Temple's inequality for a hindered plane rotor

(a) A plane rotor has H = −d²/dθ² + V with V = 2 cos θ + (1/5) cos 2θ, on 2π-periodic functions and in units of its rotational constant. E₀ is its lowest energy among states odd in θ. Enclose E₀ from the mean and variance of H in simple states, with a proved bound on the next level.
(b) As in (a), with V = 2 cos θ + (1/2) cos 2θ.
(c) As in (a), with V = 2 cos θ + 2 cos 2θ.

Bounds are rounded outwards (lower ones down, upper ones up), and energy variances are rounded up. Gaps and percentages come from the rounded numbers as printed.

(a) Writing ψ = f(θ) sin θ turns H into −∇² + V on f, where ∇²f = f″ + 2f′ cot θ, with weight sin²θ, and V gains the constant 1. With c = cos θ ∈ [−1, 1] and the constant 1 included, V = 2c²/5 + 2c + 4/5.

Let E₁ be the next level in this sector. Without V, level n is n(n + 2). Since
  V + 4/5 = 2c²/5 + 2c + 8/5 = (c + 1)(2c/5 + 8/5) ≥ 0
min–max gives E₁ ≥ 3 − 4/5 = 11/5.

If E₁ ≥ ρ, then (H − E₀)(H − ρ) ≥ 0, so a state of mean energy η < ρ and variance σ² gives Temple's bounds η − σ²/(ρ − η) ≤ E₀ ≤ η. Take ρ = 11/5.

For f = 1 − c/2, (H − 1)f = −c³/5 − 3c²/5 + 3c/5 − 1/5. Averaging over the normalized measure, ⟨cⁿ⁺²⟩/⟨cⁿ⟩ = (n + 1)/(n + 4) and odd moments vanish, so ⟨c²⟩ = 1/4, ⟨c⁴⟩ = 1/8 and ⟨c⁶⟩ = 5/64. Then
  ‖f‖² = ⟨c²/4 − c + 1⟩ = 1/16 + 1 = 17/16
  (f, (H − 1)f) = ⟨c⁴/10 + c³/10 − 9c²/10 + 7c/10 − 1/5⟩ = 1/80 − 9/40 − 1/5 = −33/80
  ‖(H − 1)f‖² = ⟨c⁶/25 + 6c⁵/25 + 3c⁴/25 − 16c³/25 + 3c²/5 − 6c/25 + 1/25⟩ = 1/320 + 3/200 + 3/20 + 1/25 = 333/1600
so η = 1 + (−33/80)/(17/16) = 52/85 and σ² = (333/1600)/(17/16) − (33/85)² = 261/5780. Thus E₀ ≥ 52/85 − (261/5780)/(11/5 − 52/85) = 7/12 > 0.5833.

So 0.5833 ≤ E₀ ≤ 0.6118, a gap of 1.2% of the height above the bottom of the well (2.40). Numerically (uncertified) E₀ ≈ 0.60113. On the same scale the lower bound misses it by 0.74%, and the upper by 0.44%. With the numerical E₁ ≈ 4.095 for ρ, this state would give about 0.59880 (uncertified).

(b) With c = cos θ ∈ [−1, 1] and the constant 1 included, V = c² + 2c + 1/2.

Without V, level n is n(n + 2). Since
  V + 1/2 = c² + 2c + 1 = (c + 1)² ≥ 0
min–max gives E₁ ≥ 3 − 1/2 = 5/2.

Take ρ = 5/2.

For f = 1 − 7c/12, Hf = −7c³/12 − c²/6 − c/24 + 1/2. Averaging over the normalized measure, ⟨cⁿ⁺²⟩/⟨cⁿ⟩ = (n + 1)/(n + 4) and odd moments vanish, so ⟨c²⟩ = 1/4, ⟨c⁴⟩ = 1/8 and ⟨c⁶⟩ = 5/64. Then
  ‖f‖² = ⟨49c²/144 − 7c/6 + 1⟩ = 49/576 + 1 = 625/576
  (f, Hf) = ⟨49c⁴/144 − 35c³/72 − 41c²/288 − c/3 + 1/2⟩ = 49/1152 − 41/1152 + 1/2 = 73/144
  ‖Hf‖² = ⟨49c⁶/144 + 7c⁵/36 + 11c⁴/144 − 41c³/72 − 95c²/576 − c/24 + 1/4⟩ = 245/9216 + 11/1152 − 95/2304 + 1/4 = 2257/9216
so η = (73/144)/(625/576) = 292/625 and σ² = (2257/9216)/(625/576) − (292/625)² < 0.00743. Thus E₀ ≥ 292/625 − 0.00743/(5/2 − 292/625) > 0.4635.

So 0.4635 ≤ E₀ ≤ 0.4672, a gap of 0.19% of the height above the bottom of the well (1.97). Numerically (uncertified) E₀ ≈ 0.46656. On the same scale the lower bound misses it by 0.16%, and the upper by 0.032%. With the numerical E₁ ≈ 4.068 for ρ, this state would give about 0.46514 (uncertified).

(c) With c = cos θ ∈ [−1, 1] and the constant 1 included, V = 4c² + 2c − 1.

Without V, level n is n(n + 2). Since
  V + 5/4 = 4c² + 2c + 1/4 = 4(c + 1/4)² ≥ 0
min–max gives E₁ ≥ 3 − 5/4 = 7/4.

Take ρ = 7/4.

For f = 1 − c/2, Hf = −2c³ + 3c² + c − 1. Averaging over the normalized measure, ⟨cⁿ⁺²⟩/⟨cⁿ⟩ = (n + 1)/(n + 4) and odd moments vanish, so ⟨c²⟩ = 1/4, ⟨c⁴⟩ = 1/8 and ⟨c⁶⟩ = 5/64. Then
  ‖f‖² = ⟨c²/4 − c + 1⟩ = 1/16 + 1 = 17/16
  (f, Hf) = ⟨c⁴ − 7c³/2 + 5c²/2 + 3c/2 − 1⟩ = 1/8 + 5/8 − 1 = −1/4
  ‖Hf‖² = ⟨4c⁶ − 12c⁵ + 5c⁴ + 10c³ − 5c² − 2c + 1⟩ = 5/16 + 5/8 − 5/4 + 1 = 11/16
so η = (−1/4)/(17/16) = −4/17 and σ² = (11/16)/(17/16) − (4/17)² = 171/289. Thus E₀ ≥ −4/17 − (171/289)/(7/4 + 4/17) = −8/15 > −0.534.

For f = 1 − c/3 − c²/3, Hf = −4c⁴/3 − 2c³ + c² + 4c/3 − 1/3. With ⟨c⁸⟩ = 7/128 as well,
  ‖f‖² = ⟨c⁴/9 + 2c³/9 − 5c²/9 − 2c/3 + 1⟩ = 1/72 − 5/36 + 1 = 7/8
  (f, Hf) = ⟨4c⁶/9 + 10c⁵/9 − c⁴ − 25c³/9 + 2c²/3 + 13c/9 − 1/3⟩ = 5/144 − 1/8 + 1/6 − 1/3 = −37/144
  ‖Hf‖² = ⟨16c⁸/9 + 16c⁷/3 + 4c⁶/3 − 68c⁵/9 − 31c⁴/9 + 4c³ + 10c²/9 − 8c/9 + 1/9⟩ = 7/72 + 5/48 − 31/72 + 5/18 + 1/9 = 23/144
so η = (−37/144)/(7/8) = −37/126 and σ² = (23/144)/(7/8) − (37/126)² < 0.0964. Thus E₀ ≥ −37/126 − 0.0964/(7/4 + 37/126) > −0.341.

So −0.341 ≤ E₀ ≤ −0.293, a gap of 2.5% of the height above the bottom of the well (1.95). Numerically (uncertified) E₀ ≈ −0.3031. On the same scale the lower bounds −0.534 and −0.341 miss it by 12% and 1.9%, and the upper bounds −0.235 and −0.293 by 3.5% and 0.52%. With the numerical E₁ ≈ 3.908 for ρ, the last state would give about −0.3166 (uncertified).